Deep tunnelling of CD₃ in the ethylperoxy radical

The CD₃ group of the ethylperoxy radical (SMILES CCO[O]), with the dihedral O–O–C–C near 175°, turns about its C–C bond. In cm⁻¹, on 2π-periodic functions,

H = −3.69 d²/dφ² + V, V = 887(1 − cos 3φ)/2 + (1 − cos 6φ)/2.

V was fitted to B3LYP/def2-TZVPP energies along a relaxed scan, and F = 3.69 comes from the reduced moment of inertia; the rounded numbers define H.

The ground state, of energy E₀, has period 2π/3. The lowest level whose state gains a phase exp(2πi/3) over that angle lies higher by δ. Bound δ without subtracting two energies. All claims are about this model, not about experiment.

Bounds on E₀, δ and the integrals M and R are rounded outwards (lower ones down, upper ones up), but the tabulated q± and ψ± to the nearest. Ratios, percentages and bounds on δ come from the printed numbers.

Put θ = 3φ, let ψ be the ground state, and write M = ∫ψ² dθ and R = ∫ψ⁻² dθ over one period. Write the other state as fψ, with f(θ + 2π) = exp(2πi/3)f(θ). Then δ = min 33.21∫ψ²|f′|²/∫ψ²|f|². Over any period f changes by √3|f|, so by Cauchy–Schwarz 3|f|² ≤ R∫ψ²|f′|², and δ ≥ 99.63/(MR). Since 4·1 < 887, V rises all the way from θ = 0 to π, and ψ falls. Now try f = 1 + (exp(2πi/3) − 1)t, with t(θ) = R⁻¹∫₀^θ ψ⁻². It has |f|² = 1 − 3t(1 − t), and ψ²t ≤ θ/R up to π, so ∫ψ²|f|² ≥ M − 3π²/R and δ ≤ 99.63/(MR − 3π²).

A rough E₀ is enough. With c = cos θ, exp(2.46c) has local energy 243.5264 − 361.8034c + 199.9736c² ≥ 79.8, which is Barta's lower bound. The state cos^10(θ/2) has ⟨c⟩ = 10/11 and energy 33.21·10²/76 + 887/22 + 21/(11·12) ≈ 43.70 + 40.32 + 0.16. So 79.8 ≤ E₀ ≤ 84.2.

Start at the barrier top with ψ = 1, ψ′ = 0, and follow ψ″ = qψ, q = (V − E₀)/33.21, into the well. By Sturm's comparison a larger q makes ψ larger. On 4 steps of 45°, use q₊ = (max V − 79.8)/33.21 or q₋ = (min V − 84.2)/33.21, with values of ψ± at each step's end:

θ | V | q₋ | q₊ | ψ₋ | ψ₊
180° to 135° | 887.0 to 757.6 | 20.28 | 24.31 | 17.2 | 24.0
135° to 90° | 757.6 to 444.5 | 10.85 | 20.41 | 270 | 873
90° to 45° | 444.5 to 130.4 | 1.391 | 10.98 | 1200 | 13900
45° to 0° | 130.4 to 0.0 | −2.535 | 1.524 | held | 63200

The first entries are cosh(4.503π/4) and cosh(4.930π/4). ψ₋ is held constant from the step on which it would turn down, since the true ψ keeps rising. Integrating exactly, M ≤ 2∫ψ₊² ≤ 2.39×10⁹ and R ≤ 2∫ψ₋⁻² ≤ 0.445, which already proves δ ≥ 9.36×10⁻⁸ cm⁻¹. The table refines the steps, and its starred rows use 83.851 ≤ E₀ ≤ 83.854, from 11 plane waves and a Schur complement.

steps | M | R | δ | upper/lower | time
4 | [3120000, 2.39×10⁹] | [0.405, 0.445] | [9.36×10⁻⁸, 7.89×10⁻⁵] | 840 | 2 ms
20 | [6.80×10⁷, 2.72×10⁸] | [0.4062, 0.4096] | [8.94×10⁻⁷, 3.61×10⁻⁶] | 4.0 | 4 ms
100 | [1.14×10⁸, 1.66×10⁸] | [0.4066, 0.4082] | [1.47×10⁻⁶, 2.15×10⁻⁶] | 1.46 | 7 ms
500 | [1.26×10⁸, 1.50×10⁸] | [0.4068, 0.4080] | [1.62×10⁻⁶, 1.95×10⁻⁶] | 1.20 | 40 ms
2500 | [1.29×10⁸, 1.47×10⁸] | [0.4068, 0.4080] | [1.66×10⁻⁶, 1.90×10⁻⁶] | 1.14 | 200 ms
2500* | [1.306×10⁸, 1.320×10⁸] | [0.407865, 0.407881] | [1.850×10⁻⁶, 1.871×10⁻⁶] | 1.011 | 200 ms
20000* | [1.3121×10⁸, 1.3139×10⁸] | [0.4078715, 0.4078742] | [1.8590×10⁻⁶, 1.8617×10⁻⁶] | 1.0015 | 1.3 s

At 2500 steps the rough E₀ accounts for 92% of ln(upper/lower). In the end E₀ is known to 0.003 cm⁻¹ and δ to 2.7×10⁻⁹, or 0.15% of itself; subtraction would need both levels to 11 digits (uncertified, it gives 1.8604×10⁻⁶). Half a tunnelling period of the CD₃ group in the ethylperoxy radical is about 9.0×10⁻⁶ s. Mathieu's deep-well formula 199.26·√(2/π)·s^(3/4)·exp(−4√s), with s = 887/33.21 ≈ 26.7088 and the term 1(1 − cos 6φ)/2 ignored, gives 1.97×10⁻⁶, or 1.06 times the lower bound.

Gaps and ratios use the printed bounds unless stated. Intermediate decimals and uncertified values are each rounded from full precision. The final bounds are the row with 20000 steps, and the worked staircase is the first row.